Cutting a C₂₀H₁₂ hydrocarbon with one pentagon, three hexagons and one heptagon into fragments: lower bounds in the extended Hubbard model

The molecule is C₂₀H₁₂, with the SMILES C1=CC2=CC=CC3=C4C=CC=C4C=C4C=CC(=C1)C2=C43. Its 20 carbons, numbered in that order, have one π orbital each, and the 24 bonds are 1–2–…–18, 19–20, 1–18, 3–19, 7–20, 8–12, 14–20 and 17–19. The Hamiltonian is H = −t Σ hᵢⱼ + U Σ nᵢ↑nᵢ↓ + V Σ (nᵢ − 1)(nⱼ − 1), where hᵢⱼ = Σσ (c†ᵢσ cⱼσ + h.c.) hops along a bond. Here t = 1, U = 6 and V = 1.5 on the bonds, so energies are in units of t.

We bound E₀, the lowest energy of this finite lattice model with 20 π electrons, using interacting pieces of at most seven atoms.

Bounds are rounded outwards (lower ones down, upper ones up). Gaps and percentages come from the printed numbers.

From above, the best determinant found, which breaks spin symmetry with |n↑ − n↓| up to 0.83, gives −9.186 and a matrix-product state of bond dimension 300 gives E₀ ≤ −11.587, with a hopping energy of −20.2. For a lower bound, put xᵢ = nᵢ − 1 and qᵢ = xᵢ²/2. Since Σxᵢ = 0, the on-site terms equal 6Σqᵢ, and any multiple μΣxᵢ can be subtracted. If H is cut into pieces, E₀ is at least the sum of their lowest eigenvalues, each taken over all electron numbers N and spins S (Anderson's bound).

Start with the stars (an atom and its neighbours). Each term is shared equally among those of the 20 pieces that contain it. Here μ = 0. Like pieces share a row.

piece | how many | N, S | energy ≥
−(1/2)(h₁₂ + h₂₃) + 2(q₁ + q₂) + (3/2)q₃ + (3/4)(x₁x₂ + x₂x₃) | 8 | 3, 1/2 | −0.8479
−(1/2)(h₁₂ + h₁,₁₈) + 2(q₁ + q₂ + q₁₈) + (3/4)(x₁x₂ + x₁x₁₈) | 3 | 3, 1/2 | −0.8011
−(1/2)(h₂₃ + h₃₄ + h₃,₁₉) + 2(q₂ + q₄) + (3/2)(q₃ + q₁₉) + (3/4)(x₂x₃ + x₃x₄ + x₃x₁₉) | 4 | 4, 1 | −1.1572
−(1/2)(h₃,₁₉ + h₁₇,₁₉ + h₁₉,₂₀) + (3/2)(q₃ + q₁₇ + q₁₉ + q₂₀) + (3/4)(x₃x₁₉ + x₁₇x₁₉ + x₁₉x₂₀) | 2 | 4, 1 | −1.2351
−(1/2)(h₆₇ + h₇₈ + h₇,₂₀) + 2q₆ + (3/2)(q₇ + q₈ + q₂₀) + (3/4)(x₆x₇ + x₇x₈ + x₇x₂₀) | 2 | 4, 1 | −1.1971
−(1/2)(h₁₂,₁₃ + h₁₃,₁₄) + (3/2)(q₁₂ + q₁₄) + 2q₁₃ + (3/4)(x₁₂x₁₃ + x₁₃x₁₄) | 1 | 3, 1/2 | −0.8916

So E₀ ≥ −8×0.8479 − 3×0.8011 − 4×1.1572 − 2×1.2351 − 2×1.1971 − 0.8916 = −19.5713. The pieces' ground states disagree: ⟨h₆₇⟩ is 0.95 in {6, 7, 8, 20} but 1.36 in {5, 6, 7} (the trial state has 0.94), and ⟨q₁₉⟩ is 0.086 in {7, 14, 19, 20} but 0.205 in {3, 17, 19, 20} (the trial state has 0.113). Moving a little of a term to the piece where it contributes the higher energy raises the sum.

The next table tunes the shares, then adds a free-electron piece that spans the whole graph (its minimum is −Σ|one-electron levels|), and then lets overlapping pieces trade terms Sᵢ·Sⱼ, xᵢxⱼ and longer hops that cancel in the sum. Each entry has its own tuned μ.

pieces | how many | atoms in each | equal | tuned | free piece | trades | gap/hopping energy | seconds
bonds | 24 | 2 | −37.68 | −37.48 | −24.87 | −24.87 | 66% | 5.9
stars | 20 | 3–4 | −19.58 | −15.37 | −15.37 | −15.19 | 18% | 11
connected triples | 36 | 3 | −22.37 | −18.82 | −18.23 | −18.10 | 32% | 28
pentagons, hexagons and heptagons | 5 | 5–7 | −16.00 | −15.65 | −15.56 | −15.48 | 19% | 82
connected sets of four | 63 | 4 | −22.01 | −14.90 | −14.90 | −14.21 | 13% | 300
bonds with all their neighbours | 24 | 4–6 | −18.81 | −14.34 | −14.34 | −13.52 | 9.6% | 140

For the bonds with all their neighbours, the three steps remove 62%, 0% and 11% of the equal shares' gap. The stars end above the pentagons, hexagons and heptagons, although the latter have up to seven atoms.

Here is a whole certificate on the pentagons, hexagons and heptagons, with the shares from the column “tuned” rounded. Here μ = 0. A piece's slack is its mean in the trial state less its bound.

piece | copies | N, S | energy ≥ | slack
−(h₁₂ + h₁,₁₈ + h₂₃ + h₁₇,₁₈) − 0.3h₃,₁₉ − 0.4h₁₇,₁₉ + 6(q₁ + q₂ + q₁₈) + 3.2q₃ + 2.8q₁₇ + q₁₉ + 1.5(x₁x₂ + x₁x₁₈ + x₂x₃ + x₁₇x₁₈) + 0.8x₃x₁₉ + 0.6x₁₇x₁₉ | 1 | 6, 0 | −3.034 | 0.515
−(h₃₄ + h₄₅ + h₅₆ + h₆₇) − 0.7h₃,₁₉ − 0.6h₇,₂₀ − 0.5h₁₉,₂₀ + 2.8q₃ + 6(q₄ + q₅ + q₆) + 2.1q₇ + 2.3q₁₉ + 1.2q₂₀ + 1.5(x₃x₄ + x₄x₅ + x₅x₆ + x₆x₇) + 0.7(x₃x₁₉ + x₇x₂₀) + 0.1x₁₉x₂₀ | 1 | 7, 1/2 | −3.693 | 0.865
−(h₇₈ + h₁₂,₁₃ + h₁₃,₁₄) − 0.4h₇,₂₀ − 0.2h₈,₁₂ − 0.1h₁₄,₂₀ + 3.9q₇ + 4q₈ + 3q₁₂ + 6q₁₃ + 2.6q₁₄ + 0.4q₂₀ + 1.5(x₇x₈ + x₁₂x₁₃ + x₁₃x₁₄) + 0.8x₇x₂₀ + 1.1x₈x₁₂ + 0.7x₁₄x₂₀ | 1 | 6, 0 | −2.830 | 1.272
−(h₈₉ + h₉,₁₀ + h₁₀,₁₁ + h₁₁,₁₂) − 0.8h₈,₁₂ + 2q₈ + 6(q₉ + q₁₀ + q₁₁) + 3q₁₂ + 1.5(x₈x₉ + x₉x₁₀ + x₁₀x₁₁ + x₁₁x₁₂) + 0.4x₈x₁₂ | 1 | 5, 1/2 | −2.883 | 0.598
−(h₁₄,₁₅ + h₁₅,₁₆ + h₁₆,₁₇) − 0.9h₁₄,₂₀ − 0.6h₁₇,₁₉ − 0.5h₁₉,₂₀ + 3.4q₁₄ + 6(q₁₅ + q₁₆) + 3.2q₁₇ + 2.7q₁₉ + 4.4q₂₀ + 1.5(x₁₄x₁₅ + x₁₅x₁₆ + x₁₆x₁₇) + 0.8x₁₄x₂₀ + 0.9x₁₇x₁₉ + 1.4x₁₉x₂₀ | 1 | 6, 0 | −3.249 | 0.851

So E₀ ≥ −3.034 − 3.693 − 2.830 − 2.883 − 3.249 = −15.689. The slacks add up to 4.101, which is this certificate's gap up to rounding, and 31% of that lies in the piece on {7, 8, 12, 13, 14, 20}. The best entry in the table of all the cuts gives −13.52 ≤ E₀ ≤ −11.587.